Temple and Schur bounds for Fe₄ as a sulfide-bridged cubane

Sites 1, 4 are Fe²⁺ (s = 2); sites 2, 3 are Fe³⁺ (s = 5/2). H = Σ J Sᵢ·Sⱼ over 6 bonds (model values, cm⁻¹):
J = 300 on 2–4
J = 250 on 1–2, 1–3, 3–4
J = 220 on 2–3
J = 50 on 1–4
Bound E(S), the lowest energy of total spin S, and find the ground state's spin.

Bounds are rounded outwards (lower ones down, upper ones up), and the squared elements w and the terms of Schur's sum are rounded up. Errors and differences come from the printed numbers.

With S(…) summing spins, H is H₀ = 50 S₁·S₄ + 220 S₂·S₃ + 250 S(1,4)·S(2,3) plus V = 50 S₂·S₄. If S(1,4) and S(2,3) have spins a and b, H₀ has Kambe's levels ε = −100 a(a+1) − 15 b(b+1) + 125 S(S+1) − 2225. Also 50 S₂·S₄ ≥ −50×2×(5/2 + 1) = −350.

By Weyl, a sector's nth level is at least its nth ε − 350; ρ is this bound for n = 2. Its first Kambe state has ⟨H⟩ = η ≥ E, where each bond of V adds J × projection factors × the dot product of the groups it joins. V's squared elements w to other states follow from 6j symbols, and only nonzero ones are listed. Temple gives E ≥ η − Σw/(ρ − η) if η < ρ. The Schur complement gives E ≥ L if L < ρ and Σ w/(ε − 350 − L) ≤ η − L.

S = 0, 5 multiplets: (a, b) = (4, 4) at ε = −4525, (3, 3) at −3605, (2, 2) at −2915, (1, 1) at −2455, …
  η = −4525 + 50×(1/2)×(1/2)×(−20) = −4775, and ρ = −3955.
  To (3, 3) at −3605: w = 50²×20/7 < 7143
  Temple: E ≥ −4775 − 7143/820 ≥ −4783.72.
  Schur: L = −4783.63 works, as 7143/828.63 ≤ 8.621 ≤ 8.63.

S = 1, 13 multiplets: (a, b) = (4, 5) at ε = −4425, (4, 4) at −4275, (4, 3) at −4155, (3, 4) at −3475, …
  η = −4425 + 50×(1/2)×(1/2)×(−24) = −4725, and ρ = −4625.
  To (4, 4) at −4275: w = 50²×11/36 < 763.89
  To (3, 4) at −3475: w = 50²×55/36 < 3819.5
  Temple: E ≥ −4725 − 4583.39/100 ≥ −4770.84.
  Schur: L = −4736.07 works, as 763.89/111.07 + 3819.5/911.07 ≤ 6.8776 + 4.1924 = 11.07 ≤ 11.07.

Diagonalization certifies −4782.0217 ≤ E(0) ≤ −4782.0216. Errors from that upper end, relative to η − E ≈ −4775 + 4782.0216 = 7.0216, with Schur and Ritz keeping the lowest Kambe states exactly:
  Weyl: ≥ −4875 (1324%)
  Temple: ≥ −4783.72 (24%)
  1 state: ≥ −4783.63 (23%), ≤ −4775 (100%)
  2 states: ≥ −4782.034 (0.18%), ≤ −4781.955 (0.95%)
  3 states: ≥ −4782.0217 (<0.01%), ≤ −4782.0211 (<0.01%)
Second-order perturbation theory, −4775 − 7143/920 ≈ −4782.76, is too low by 11% of η − E.

For other spins Weyl gives E(2) ≥ −4275 from (4, 5), E(3) ≥ −3525 from (4, 5), E(4) ≥ −2525 from (4, 5), and no less for the rest. So S = 0 is lowest, by between −4736.07 + 4782.0216 = 45.9516 and −4725 + 4782.0217 = 57.0217 cm⁻¹.